Charge transfer with three strictly correlated electrons on 8 sites of a triangular lattice

A finite lattice model has three electrons, at most one per site. Along two unit vectors at 60°, the sites are A (3,0), B (4,0), C (2,1), D (3,1), E (1,2), F (2,2), G (0,3), H (2,3):

     A B
    C D
   E F
  G   H

The Coulomb pair energy 36/r is rounded to w = 36, 21, 18, 14, 12, 10 at squared distances r² = 1, 3, 4, 7, 9, 13. For 0 ≤ x ≤ 0.5 the mean occupations are ρ = A 0.4, B 0.2, C 1 − x, D 0.5 − x, E 0.4, F 0.3, G 0.1 + x, H 0.1 + x. A plan is a mixture of configurations (lists of occupied sites) with these means, and V(x) is the least mean repulsion of any plan.

The pair energies are
   B  C  D  E  F  G  H
A 36 36 36 18 21 12 14
B    21 36 14 18 10 14
C       36 36 36 18 18
D          21 36 14 21
E             36 36 21
F                21 36
G                   18

Lower bounds. For a potential u on the sites, let c be the least of repulsion minus summed u over the 56 configurations. Averaging over a plan gives V(x) ≥ c + Σ u_i ρ_i(x), a line of slope u_G + u_H − u_C − u_D. Each u below is optimal at the stated x, and a configuration that attains c is in brackets.
1. At x = 0, u = (40, 22, 58, 44, 25, 29, 0, 4) has c = 108 − 142 = −34 (ACD) and Σuρ = 119.5 − 98x, so V ≥ 85.5 − 98x.
2. At x = 0.5, u = (6, 0, 27, 16, 21, 26, 1, 5) has c = 53 − 32 = 21 (AEH) and Σuρ = 54.2 − 37x, so V ≥ 75.2 − 37x.
3. Lines 1 and 2 cross at x ≈ 0.17, where u = (18, 0, 43, 22, 25, 29, 0, 4) has c = 93 − 90 = 3 (ACF) and Σuρ = 80.3 − 61x, so V ≥ 83.3 − 61x.
4. Lines 1 and 3 cross at x ≈ 0.06, where u = (25, 7, 43, 29, 25, 29, 0, 4) has c = 93 − 97 = −4 (ACF) and Σuρ = 88 − 68x, so V ≥ 84 − 68x.
5. Lines 2 and 3 cross at x ≈ 0.34, where u = (15, 0, 37, 19, 22, 26, 0, 4) has c = 68 − 56 = 12 (ACH) and Σuρ = 69.5 − 52x, so V ≥ 81.5 − 52x.
6. Lines 2 and 5 cross at x = 0.42, where u = (9, 0, 30, 19, 21, 26, 1, 5) has c = 53 − 35 = 18 (AEH) and Σuρ = 59.9 − 43x, so V ≥ 77.9 − 43x.

Upper bounds. At both ends, and wherever the highest line changes, a plan attains it:
x = 0: 0.3 CDE + 0.2 ACF + 0.1 ACD + 0.1 ACH + 0.1 BCE + 0.1 BCF + 0.1 CDG costs 0.3·93 + 0.2·93 + 0.1·108 + 0.1·68 + 0.1·71 + 0.1·75 + 0.1·68 = 85.5.
Lines 1 and 4, x = 1.5/30 = 0.05: 0.25 CDE + 0.2 ACF + 0.15 ACH + 0.15 CDG + 0.1 BCE + 0.1 BCF + 0.05 ADE costs 0.25·93 + 0.2·93 + 0.15·68 + 0.15·68 + 0.1·71 + 0.1·75 + 0.05·75 = 80.6.
Lines 4 and 3, x = 0.7/7 = 0.1: 0.2 ACH + 0.2 CDE + 0.2 CDG + 0.1 ACF + 0.1 AEF + 0.1 BCE + 0.1 BCF costs 0.2·68 + 0.2·93 + 0.2·68 + 0.1·93 + 0.1·75 + 0.1·71 + 0.1·75 = 77.2.
Lines 3 and 5, x = 1.8/9 = 0.2: 0.3 CDG + 0.2 ACH + 0.2 AEF + 0.1 BCE + 0.1 BCF + 0.1 CEH costs 0.3·68 + 0.2·68 + 0.2·75 + 0.1·71 + 0.1·75 + 0.1·75 = 71.1.
Lines 5 and 6, x = 3.6/9 = 0.4: 0.4 AEH + 0.3 CFG + 0.1 BCG + 0.1 BCH + 0.1 CDG costs 0.4·53 + 0.3·75 + 0.1·49 + 0.1·53 + 0.1·68 = 60.7.
Lines 6 and 2, x = 2.7/6 = 0.45: 0.35 AEH + 0.25 CFG + 0.15 BCG + 0.1 CGH + 0.05 AFG + 0.05 BCH + 0.05 DEH costs 0.35·53 + 0.25·75 + 0.15·49 + 0.1·54 + 0.05·54 + 0.05·53 + 0.05·63 = 58.55.
x = 0.5: 0.3 AEH + 0.3 CGH + 0.1 AFG + 0.1 BCG + 0.1 BEF + 0.1 CFG costs 0.3·53 + 0.3·54 + 0.1·54 + 0.1·49 + 0.1·68 + 0.1·75 = 56.7.
Mixing neighbouring plans attains it in between, so V is exact throughout. Its greatest sag below its end-to-end chord is 2.88, and relative to that the largest gap was 141% with 2 lines, 43% with 3 or 4 and 6.3% with 5.

At a kink two potentials are optimal, so their difference stops a combination of counts n from fluctuating:
x | slope | in every optimal plan
0.05 | −98 → −68 | n(EFGH) = 1
0.1 | −68 → −61 | n(ABD) = 1
0.2 | −61 → −52 | n(BGH) − n(C) = 0
0.4 | −52 → −43 | n(GH) − n(E) − 6n(A) − 7n(C) = −6, and also n(AC) = 1
0.45 | −43 → −37 | n(ACD) = 1
For any bias b between −98 and −68, V(x) − bx is least at x = 0.05.